Weighted clusters for the spin-1/2 Heisenberg model in a field on a bond-depleted body-centred cubic lattice, J = (0.8, 1, 0.4), h = 0.8

Spins 1/2 sit on an infinite body-centred cubic lattice with 1/4 of its bonds removed. Its 3D cell has four sites (A, B1, B2, C), and B1(−1,0,0) is B1 shifted by (−1,0,0) cells. Each cell's twelve bonds form three symmetry classes:
class 1, J₁ = 0.8: A–B1(−1,0,0), A–B1(−1,1,0), A–B2(1,0,0), A–B2(1,0,−1) (making sheets)
class 2, J₂ = 1: A–B1, A–B1(0,1,0), A–B2, A–B2(0,0,−1) (making sheets)
class 3, J₃ = 0.4: B1–C, B1–C(0,0,−1), B2–C, B2–C(0,1,0) (making sheets)
H = Σ J Sᵢ·Sⱼ − h Σ Sᶻᵢ counts each bond once, with h = 0.8 and ħ = 1. Bound the ground-state energy per site, e.

Bounds are rounded outwards (lower ones down, upper ones up), and the levels in the term-by-term sum down. Unless stated otherwise, gaps and percentages come from the printed numbers.

Let c₁, c₂, c₃ be the means of ⟨S·S⟩ over each class and m(A), m(B), m(C) those of ⟨Sᶻ⟩ over each letter's sites. Then e = 0.8 c₁ + c₂ + 0.4 c₃ − 0.2 m(A) − 0.4 m(B) − 0.2 m(C). Let each bond take the field (1/9)|J| from an A site, (2/11)|J| from a B site and 0.5 |J| from a C site. One bond splits by its total Sᶻ, with levels −0.2 ± √(0.4² + (14/495)²), 41/495, 157/495 in class 1; −0.25 ± √(0.5² + (7/198)²), 41/396, 157/396 in class 2; −0.1 ± √(0.2² + (7/110)²), −2/55, 13/55 in class 3. Term by term, e ≥ −0.601 − 0.7513 − 0.3099 = −1.6622.

Any state bounds e from above. These repeat a unit along the given cell vectors, perhaps with commuting or disjoint gates on top, so that interval arithmetic can evaluate them on the infinite lattice.
optimized unit | repeated by | e ≤
four unentangled spins | (1,0,0) (0,1,0) (0,0,1) | −0.6096
four spins with 12 commuting gates exp(−iθSᶻSᶻ), one a bond, in local axes | (1,0,0) (0,1,0) (0,0,1) | −0.6937
one 16-site cluster | (2,0,0) (1,−1,1) (1,−1,−1) | −0.6614
one 16-site cluster joined by three 4-site and one 3-site gate | (2,0,0) (1,−1,1) (1,−1,−1) | −0.6874

For Anderson's cluster bound, spread one cell's total couplings, 3.2 for c₁, 4 for c₂, 1.6 for c₃, −0.8 for m(A), −1.6 for m(B) and −0.8 for m(C), over the matching terms in a cluster, to make an operator W. Averaged over its symmetry copies, ⟨W⟩ = 4e in the ground state, so e ≥ λ/4 for its lowest eigenvalue λ. The weights can be tuned, and other terms added with weights that cancel over equivalent places, since neither changes that average. These are five of 38 clusters tried with tuned weights, each the best trade-off of bound and simplicity in its size range, except IV, picked as a weaker contrast:
I, B1 with its six neighbours: B1, A, A(0,−1,0), A(1,0,0), A(1,−1,0), C, C(0,0,−1)
II, a class-3 bond with seven of its eight neighbours: B1, C, C(0,0,−1), A, A(0,−1,0), B2, B2(0,−1,0), A(1,0,0), A(1,−1,0)
III, a square with eight of its 18 neighbours: A, B1, A(1,0,0), B1(0,1,0), B2(1,0,0), B2(1,0,−1), B2, B2(0,0,−1), C, C(0,1,0), C(0,0,−1), C(0,1,−1)
IV, B1 with its six neighbours and five further sites: B1, A, A(0,−1,0), B1(−1,0,0), A(1,0,0), A(1,−1,0), C, C(0,0,−1), B2(1,0,0), B2(1,−1,0), B2(1,0,−1), B2(1,−1,−1)
V, a square with ten of its 18 neighbours: A, B1, A(1,0,0), B1(0,1,0), B2(1,0,0), B2(1,0,−1), B1(−1,0,0), B1(−1,1,0), B2, B2(0,0,−1), C, C(0,1,0), C(0,0,−1), C(0,1,−1)

The table has certified lower bounds on e, with the number of free weights in brackets. The gap is from a row's best bound to the best trial state's energy, relative to that energy's magnitude, 0.6937.
cluster | sites | bonds by class | equal weights | tuned weights | added pair terms | added three-site terms | gap | seconds
I | 7 | 2+2+2 | −0.8279 | −0.8261 (1) | −0.8261 (3) | none free | 19% | 0.8
II | 9 | 2+4+4 | −0.9645 | −0.8214 (6) | −0.8207 (18) | −0.8207 (49) | 18% | 2
III | 12 | 4+6+8 | −0.8168 | −0.7948 (7) | −0.7890 (23) | −0.7870 (83) | 13% | 17
IV | 12 | 8+6+2 | −0.9128 | −0.8070 (6) | −0.8026 (16) | −0.8018 (33) | 16% | 5
V | 14 | 6+6+8 | −0.7984 | −0.7524 (9) | −0.7482 (39) | not run | 7.9% | 18
On V, tuned weights close 44% of the gap from −0.7984 and added pair terms 4.0%.

Number the sites of V from 1 to 14. Each row's terms share its weight evenly.
for | terms | equal weight | mean in a ground state of that W | tuned weight
c₁ | 1–5, 1–6 | 16/15 | −0.291 | 1.52
c₁ | 1–7, 1–8 | 16/15 | −0.256 | 1.52
c₁ | 2–3, 3–4 | 16/15 | −0.315 | 0.16
c₂ | 1–2, 1–4 | 4/3 | −0.316 | 2.04
c₂ | 1–9, 1–10 | 4/3 | −0.307 | 1.95
c₂ | 3–5, 3–6 | 4/3 | −0.406 | 0.01
c₃ | 2–11, 2–13, 4–12, 4–14 | 0.8 | −0.308 | 0.89
c₃ | 9–11, 9–12, 10–13, 10–14 | 0.8 | −0.354 | 0.71
m(A) | 1 | −0.4 | −0.103 | −0.76
m(A) | 3 | −0.4 | −0.038 | −0.04
m(B) | 2, 4 | −0.4 | 0.098 | −0.76
m(B) | 5, 6 | −0.4 | 0.184 | −0.12
m(B) | 7, 8 | −0.4 | 0.370 | −0.12
m(B) | 9, 10 | −0.4 | 0.102 | −0.6
m(C) | 11, 12, 13, 14 | −0.8 | 0.158 | −0.8
Equal weights let m(B) be 0.098 on site 2 but 0.370 on the equivalent site 7. Tuning gives these two terms the weights −0.38 and −0.060, and both means become 0.205 in a mixture of the tuned W's lowest states. For total Sᶻ = 0, 1, 2, 3, 4, W's lowest levels are −2.9224, −2.9808, −3.0094, −3.0016, −2.9528, and no other sector goes below the least of them. With these rounded weights, interval Cholesky factorization proves W ≥ −3.0095, so e ≥ −0.7524.

That optimum still tells apart operators that the lattice makes equivalent. Added terms equalize the sets (a), (b) and (c) in turn, each the best of up to four tried, using eight of the 30 further free weights.
set | added terms | mean just before its turn | weight
(a) | SˣSˣ + SʸSʸ on 2–4 | 0.178 | −0.83
(a) | SˣSˣ + SʸSʸ on 5–6 | 0.215 | 0.32
(a) | SˣSˣ + SʸSʸ on 7–8 | 0.215 | 0.37
(a) | SˣSˣ + SʸSʸ on 9–10 | 0.186 | 0.14
(b) | Sᶻ₂Sᶻ₄ | 0.041 | −0.76
(b) | Sᶻ₅Sᶻ₆ | 0.057 | 0.31
(b) | Sᶻ₇Sᶻ₈ | 0.057 | 0.27
(b) | Sᶻ₉Sᶻ₁₀ | 0.044 | 0.18
(c) | Sᶻ₁Sᶻ₂, Sᶻ₁Sᶻ₄ | −0.077 | −0.92
(c) | Sᶻ₁Sᶻ₉, Sᶻ₁Sᶻ₁₀ | −0.075 | 0.52
(c) | Sᶻ₃Sᶻ₅, Sᶻ₃Sᶻ₆ | −0.067 | 0.4
The 15 earlier weights are now 1.48, 1.48, 0.24, 2.47, 1.68, −0.15, 1.21, 0.39, −0.69, −0.11, −1.05, −0.09, −0.08, −0.38, −0.8. With this rounding, W ≥ −2.9938, so e ≥ −0.7485, a gain of 0.0039. With unrounded weights, the three steps bring 37%, 43% and 20% of the gain. The table's −0.7482 comes from a separate certificate, with all 39 free weights tuned to seven decimals.

The best lower bound is the table's entry for V with added pair terms, whose certificate isn't printed. So −0.7482 ≤ e ≤ −0.6937, which is 0.0841 to 0.1386 below the unentangled state's −0.6096. Diagonalizing 16 sites with periods (2,0,0) (0,1,1) (0,1,−1) gives an uncertified −0.7363.
uncertified mean | optimum of cluster V | best trial state | difference × coefficient in e
c₁ | −0.2924 | −0.2751 | 0.0138
c₂ | −0.3193 | −0.2990 | 0.0203
c₃ | −0.2565 | −0.1700 | 0.0346
m(A) | −0.1095 | −0.1017 | −0.0016
m(B) | 0.2127 | 0.1909 | 0.0087
m(C) | 0.1457 | 0.2537 | −0.0216
The last column adds up to 0.0542, which differs from cluster V's gap of 0.0545 owing to rounding.

Retuning cluster III, without added terms, at other values of h gives these bounds, beside some of its uncertified means:
h | e ≥ | m(A) | m(B) | m(C)
0.2 | −0.7558 | −0.02 | 0.03 | −0.04
0.4 | −0.7610 | −0.05 | 0.10 | 0.11
0.6 | −0.7750 | −0.05 | 0.11 | 0.11
1 | −0.8227 | −0.09 | 0.21 | 0.23
1.2 | −0.8581 | −0.14 | 0.30 | 0.37
1.6 | −0.9507 | −0.21 | 0.39 | 0.48
Used as a trial state at another h, the original ground state has energy e + (−0.25 m(A) − 0.5 m(B) − 0.25 m(C))(h − 0.8), which can't be below that row's bound. Since e ≤ −0.6937, h = 1.6 gives 0.25 m(A) + 0.5 m(B) + 0.25 m(C) ≤ (−0.9507 + 0.6937)/(−0.8) ≤ 0.322 and h = 0.2 gives 0.25 m(A) + 0.5 m(B) + 0.25 m(C) ≥ (−0.7558 + 0.6937)/0.6 ≥ −0.104.